Squares of spin sums for a Heisenberg magnet on a graph of seven sites and twelve bonds

Site i has spin sᵢ and spin vector Sᵢ (ħ = 1). Enclose the lowest eigenvalue E₀ of
  (a) H = 3S₁·S₂ + 2S₁·S₃ + 3S₂·S₃ + 2S₂·S₄ + 3S₂·S₅ + S₃·S₅ + 2S₃·S₆ + 3S₃·S₇ + 3S₄·S₅ + 2S₄·S₇ + 3S₅·S₇ + 3S₆·S₇, with all spins 5/2
  (b) H = 2S₁·S₂ + 3S₁·S₃ + 3S₂·S₃ + 2S₂·S₄ + 3S₂·S₅ + S₃·S₅ + 3S₃·S₆ + 3S₃·S₇ + 2S₄·S₅ + 2S₄·S₇ + 3S₅·S₇ + 2S₆·S₇, with spin 5/2 on sites 1, 3, 4 and 6; 3/2 on sites 2, 5 and 7

Bounds are rounded outwards (lower ones down, upper ones up). Percentages come from the rounded numbers as printed, and those for product states are rounded up.

(a) Each Sᵢ² is a number, so any diagonal may be added to the matrix of couplings. The diagonal (2, 8, 4, 3, 5, 3, 7) makes it positive semidefinite:
  2H + 2S₁² + 8S₂² + 4S₃² + 3S₄² + 5S₅² + 3S₆² + 7S₇² = (1/2)(2S₁ + 3S₂ + 2S₃)² + (1/3)(2S₃ + 3S₆ + 3S₇)² + (1/6)(2S₃ + 3S₅ + 3S₇)² + (1/10)(4S₄ + 3S₅ + 5S₇)² + (1/14)(7S₂ + 4S₄ + 6S₅)² + (1/35)(3S₄ + S₅)².
So E₀ ≥ −[2·(35/4) + 8·(35/4) + 4·(35/4) + 3·(35/4) + 5·(35/4) + 3·(35/4) + 7·(35/4)]/2 = −140. Not every square can vanish:
  (2S₁ + 3S₂ + 2S₃)² ≥ 27/4. With A = S₁ + S₃ and B = S₂ it equals 6(A + B)² − 2A² + 3B², which is least when A + B, A and B have the spins 1/2, 3 and 5/2.
  (2S₃ + 3S₆ + 3S₇)² ≥ 5. With A = S₃ and B = S₆ + S₇ it equals 6(A + B)² − 2A² + 3B², which is least when the spins are 1/2, 5/2 and 2.
  (2S₃ + 3S₅ + 3S₇)² ≥ 5. With A = S₃ and B = S₅ + S₇ it equals 6(A + B)² − 2A² + 3B², which is least when the spins are 1/2, 5/2 and 2.
  (3S₄ + S₅)² ≥ 35. With A = S₄ and B = S₅ it equals 3(A + B)² + 6A² − 2B², which is least when the spins are 0, 5/2 and 5/2.
This adds [(1/2)·(27/4) + (1/3)·5 + (1/6)·5 + (1/35)·35]/2, and E₀ ≥ −2185/16 = −136.5625.

For an upper bound, take coherent spins in a plane, with sites 1 to 7 at 0°, 210°, 90°, 90°, 0°, 0°, 210°. Each bond gives its coupling times sᵢsⱼ times a cosine. Leaving out any zeros, ⟨H⟩ = (75/4)·(−√3/2) + (75/4)·(−1/2) + (25/2)·(−1/2) + (75/4)·(−√3/2) + (75/4)·(−1/2) + (25/2)·(−1/2) + (75/4)·(−√3/2) + (75/4)·(−√3/2) = −125/4 − 75√3/2 ≤ −96.2019. For classical vectors of lengths sᵢ the same identity gives H ≥ −100, so no product state is more than 4.0% deeper.

To do better, take the state with
  S₃ + S₄ + S₅ + S₆ (spin 10) and S₂ + S₇ (spin 5) coupled to spin 5 up, with scalar product −55 and ⟨S₂ᶻ⟩ = ⟨S₇ᶻ⟩ = −25/12, ⟨S₃ᶻ⟩ = ⟨S₄ᶻ⟩ = ⟨S₅ᶻ⟩ = ⟨S₆ᶻ⟩ = 55/24
  S₁ᶻ = 5/2
In a group of sites at its largest spin p, Sᵢ acts as sᵢ/p times the group's spin, and an inner bond gives sᵢsⱼ. The moments follow from a rule: if spins p and q are coupled to total spin S with Sᶻ = S, the first has the mean z component [S(S+1) + p(p+1) − q(q+1)]/(2S + 2). A bond between separate factors of the state gives ⟨Sᵢᶻ⟩⟨Sⱼᶻ⟩. This gives ⟨H⟩ = 3·(5/2)·(−25/12) + 2·(5/2)·(55/24) + 3·(−55/8) + 2·(−55/8) + 3·(−55/8) + 25/4 + 2·(25/4) + 3·(−55/8) + 3·(25/4) + 2·(−55/8) + 3·(−55/8) + 3·(−55/8) = −2335/24 ≤ −97.2916.

Hence −136.5625 ≤ E₀ ≤ −97.2916, a gap of 40% of the trial energy's depth below the spectrum's mean (at 0).

(b) The diagonal (5/2, 13/2, 8, 2, 4, 5/2, 7) makes the couplings positive semidefinite:
  2H + (5/2)S₁² + (13/2)S₂² + 8S₃² + 2S₄² + 4S₅² + (5/2)S₆² + 7S₇² = (1/10)(5S₁ + 4S₂ + 6S₃)² + (1/10)(6S₃ + 5S₆ + 4S₇)² + 2(S₂ + S₄ + S₅ + S₇)² + (1/2)(S₂ + S₃ + 2S₅ + S₇)² + (1/30)(S₂ + 3S₃ + S₇)² + (1/645)(−38S₂ + 43S₇)² + (11/86)S₂².
So E₀ ≥ −[(5/2)·(35/4) + (13/2)·(15/4) + 8·(35/4) + 2·(35/4) + 4·(15/4) + (5/2)·(35/4) + 7·(15/4)]/2 = −1575/16 = −98.4375. Also
  (S₂ + S₃ + 2S₅ + S₇)² ≥ 11/4. With A = S₂ + S₃ + S₇ and B = S₅ it equals 2(A + B)² − A² + 2B², which is least when the spins are 1, 5/2 and 3/2.
  (S₂ + 3S₃ + S₇)² ≥ 123/4. With A = S₂ + S₇ and B = S₃ it equals 3(A + B)² − 2A² + 6B², which is least when the spins are 1/2, 3 and 5/2.
  (−38S₂ + 43S₇)² ≥ 19983/4. With A = S₂ and B = S₇ it equals −1634(A + B)² + 3078A² + 3483B², which is least when the spins are 3, 3/2 and 3/2.
  S₂² ≥ 15/4, as its spin is at least 3/2.
This adds [(1/2)·(11/4) + (1/30)·(123/4) + (1/645)·(19983/4) + (11/86)·(15/4)]/2, and E₀ ≥ −745/8 = −93.125.

For an upper bound, take coherent spins in a plane, with sites 1 to 7 at 0°, 270°, 150°, 120°, 30°, 0°, 270°. Then ⟨H⟩ = (75/4)·(−√3/2) + (45/4)·(−1/2) + (15/2)·(−√3/2) + (27/4)·(−1/2) + (15/4)·(−1/2) + (75/4)·(−√3/2) + (45/4)·(−1/2) + (15/2)·(−√3/2) + (27/4)·(−1/2) = −159/8 − 105√3/4 ≤ −65.3413. For classical vectors the same identity gives H ≥ −1065/16, so no product state is more than 1.9% deeper.

To do better, take the state with
  S₁ + S₆ (spin 5) and S₃ coupled to spin 5/2 up, with scalar product −15 and ⟨S₁ᶻ⟩ = ⟨S₆ᶻ⟩ = 15/7, ⟨S₃ᶻ⟩ = −25/14
  S₄ + S₅ (spin 4) and S₂ + S₇ (spin 3) coupled to spin 1 up, with scalar product −15 and ⟨S₂ᶻ⟩ = ⟨S₇ᶻ⟩ = −3/4, ⟨S₄ᶻ⟩ = 25/16, ⟨S₅ᶻ⟩ = 15/16
This gives ⟨H⟩ = 2·(15/7)·(−3/4) + 3·(−15/2) + 3·(−3/4)·(−25/14) + 2·(−75/16) + 3·(−45/16) + (−25/14)·(15/16) + 3·(−15/2) + 3·(−25/14)·(−3/4) + 2·(15/4) + 2·(−75/16) + 3·(−45/16) + 2·(15/7)·(−3/4) ≤ −73.1919.

Hence −93.125 ≤ E₀ ≤ −73.1919, a gap of 27% of the trial energy's depth below the spectrum's mean (at 0).